Local energies for two electrons on a graph of six sites and seven bonds

The bonds ⟨ij⟩ are 1–2, 1–3, 2–4, 3–4, 3–5, 4–5, 5–6. An up and a down electron hop with amplitude −t, and have energy U on the same site and V on bonded sites. Enclose the lowest eigenvalue E₀ for
  (a) t = 2 on 1–2, 5–6 and 1 elsewhere; U = −8; V = 0
  (b) t = 2 on 1–2, 5–6 and 1 elsewhere; U = 2; V = −2

Bounds are rounded outwards (lower ones down, upper ones up). Percentages come from the rounded numbers as printed.

(a) Let ψ depend on the particles' sites, in the order named. No off-diagonal element is positive, so by Perron–Frobenius some ground state is nonnegative and has every symmetry. Up to the site permutation (1 2)(3 4), and exchanging the electrons, the amplitudes (with their weights) are ψ₁ on [1,1] (2), ψ₂ on [1,2] (2), ψ₃ on [1,3] (4), ψ₄ on [1,4] (4), ψ₅ on [1,5] (4), ψ₆ on [1,6] (4), ψ₇ on [3,3] (2), ψ₈ on [3,4] (2), ψ₉ on [3,5] (4), ψ₁₀ on [3,6] (4), ψ₁₁ on [5,5] (1), ψ₁₂ on [5,6] (2), ψ₁₃ on [6,6] (1). The weight w counts the configurations that share an amplitude. H is symmetric for the squared norm Σ wψ², and ⟨H⟩ = Σ wψ(Hψ)/Σ wψ². On the amplitudes, H acts as
  (Hψ)₁ = −8ψ₁ − 4ψ₂ − 2ψ₃
  (Hψ)₂ = −4ψ₁ − 2ψ₄
  (Hψ)₃ = −ψ₁ − 3ψ₄ − ψ₅ − ψ₇
  (Hψ)₄ = −ψ₂ − 3ψ₃ − ψ₅ − ψ₈
  (Hψ)₅ = −ψ₃ − ψ₄ − 2ψ₅ − 2ψ₆ − ψ₉
  (Hψ)₆ = −2ψ₅ − 2ψ₆ − ψ₁₀
  (Hψ)₇ = −2ψ₃ − 8ψ₇ − 2ψ₈ − 2ψ₉
  (Hψ)₈ = −2ψ₄ − 2ψ₇ − 2ψ₉
  (Hψ)₉ = −ψ₅ − ψ₇ − ψ₈ − ψ₉ − 2ψ₁₀ − ψ₁₁
  (Hψ)₁₀ = −ψ₆ − 2ψ₉ − ψ₁₀ − ψ₁₂
  (Hψ)₁₁ = −4ψ₉ − 8ψ₁₁ − 4ψ₁₂
  (Hψ)₁₂ = −2ψ₁₀ − 2ψ₁₁ − 2ψ₁₃
  (Hψ)₁₃ = −4ψ₁₂ − 8ψ₁₃
The row sums are −14, −6, −6, −6, −7, −5, −14, −6, −7, −5, −16, −6, −12, so E₀ ≥ −16 (Gershgorin).

For any positive ψ, the lowest level is a weighted average of the entry-by-entry ratios Hψ/ψ, as the overlap of ψ with that nonnegative ground state shows. So the least ratio is a lower bound (Barta), while ⟨H⟩ is an upper bound. ψ = (6, 3, 2, 2, 1, 1, 5, 2, 2, 1, 6, 2, 3) gives Hψ = (−64, −28, −18, −12, −10, −5, −52, −18, −18, −8, −64, −20, −32), with ratios of about −10.67, −9.33, −9, −6, −10, −5, −10.4, −9, −9, −8, −10.67, −10, −10.67. The least gives E₀ ≥ −32/3 ≥ −10.6667, and ⟨H⟩ = (−768 − 168 − 144 − 96 − 40 − 20 − 520 − 72 − 144 − 32 − 384 − 80 − 96)/(72 + 18 + 16 + 16 + 4 + 4 + 50 + 8 + 16 + 4 + 36 + 8 + 9) = −2564/261 ≤ −9.8237.

ψ = (13, 6, 3, 2, 2, 1, 9, 3, 4, 2, 19, 7, 13) gives Hψ = (−134, −56, −30, −20, −15, −8, −92, −30, −41, −18, −196, −68, −132), with ratios of about −10.31, −9.33, −10, −10, −7.5, −8, −10.22, −10, −10.25, −9, −10.32, −9.71, −10.15. The least gives E₀ ≥ −196/19 ≥ −10.3158, and ⟨H⟩ = (−3484 − 672 − 360 − 160 − 120 − 32 − 1656 − 180 − 656 − 144 − 3724 − 952 − 1716)/(338 + 72 + 36 + 16 + 16 + 4 + 162 + 18 + 64 + 16 + 361 + 98 + 169) = −6928/685 ≤ −10.1138.

Hence −10.3158 ≤ E₀ ≤ −10.1138, a gap of 9.6% of the trial energy's depth below the best unsymmetrized configuration (at −8). Numerically (uncertified) E₀ ≈ −10.1403, so the lower bound has 87% of the slack.

(b) Now
  (Hψ)₁ = 2ψ₁ − 4ψ₂ − 2ψ₃
  (Hψ)₂ = −4ψ₁ − 2ψ₂ − 2ψ₄
  (Hψ)₃ = −ψ₁ − 2ψ₃ − 3ψ₄ − ψ₅ − ψ₇
  (Hψ)₄ = −ψ₂ − 3ψ₃ − ψ₅ − ψ₈
  (Hψ)₅ = −ψ₃ − ψ₄ − 2ψ₅ − 2ψ₆ − ψ₉
  (Hψ)₆ = −2ψ₅ − 2ψ₆ − ψ₁₀
  (Hψ)₇ = −2ψ₃ + 2ψ₇ − 2ψ₈ − 2ψ₉
  (Hψ)₈ = −2ψ₄ − 2ψ₇ − 2ψ₈ − 2ψ₉
  (Hψ)₉ = −ψ₅ − ψ₇ − ψ₈ − 3ψ₉ − 2ψ₁₀ − ψ₁₁
  (Hψ)₁₀ = −ψ₆ − 2ψ₉ − ψ₁₀ − ψ₁₂
  (Hψ)₁₁ = −4ψ₉ + 2ψ₁₁ − 4ψ₁₂
  (Hψ)₁₂ = −2ψ₁₀ − 2ψ₁₁ − 2ψ₁₂ − 2ψ₁₃
  (Hψ)₁₃ = −4ψ₁₂ + 2ψ₁₃
The row sums are −4, −8, −8, −6, −7, −5, −4, −8, −9, −5, −6, −8, −2, so E₀ ≥ −9.

ψ = (3, 4, 5, 4, 4, 3, 4, 6, 6, 3, 5, 4, 2) gives Hψ = (−20, −28, −33, −29, −29, −17, −26, −40, −43, −22, −30, −28, −12), with ratios of about −6.67, −7, −6.6, −7.25, −7.25, −5.67, −6.5, −6.67, −7.17, −7.33, −6, −7, −6. The least gives E₀ ≥ −22/3 ≥ −7.3334, and ⟨H⟩ = (−120 − 224 − 660 − 464 − 464 − 204 − 208 − 480 − 1032 − 264 − 150 − 224 − 24)/(18 + 32 + 100 + 64 + 64 + 36 + 32 + 72 + 144 + 36 + 25 + 32 + 4) = −4518/659 ≤ −6.8558.

ψ = (5, 7, 8, 7, 7, 4, 7, 11, 12, 6, 9, 8, 4) gives Hψ = (−34, −48, −56, −49, −49, −28, −48, −74, −82, −42, −62, −54, −24), with ratios of about −6.8, −6.86, −7, −7, −7, −7, −6.86, −6.73, −6.83, −7, −6.89, −6.75, −6. The least gives E₀ ≥ −7, and ⟨H⟩ = (−340 − 672 − 1792 − 1372 − 1372 − 448 − 672 − 1628 − 3936 − 1008 − 558 − 864 − 96)/(50 + 98 + 256 + 196 + 196 + 64 + 98 + 242 + 576 + 144 + 81 + 128 + 16) ≤ −6.8801.

Hence −7 ≤ E₀ ≤ −6.8801, a gap of 2.5% of the trial energy's depth below the best unsymmetrized configuration (at −2). Numerically E₀ ≈ −6.8852, so the lower bound has 96% of the slack.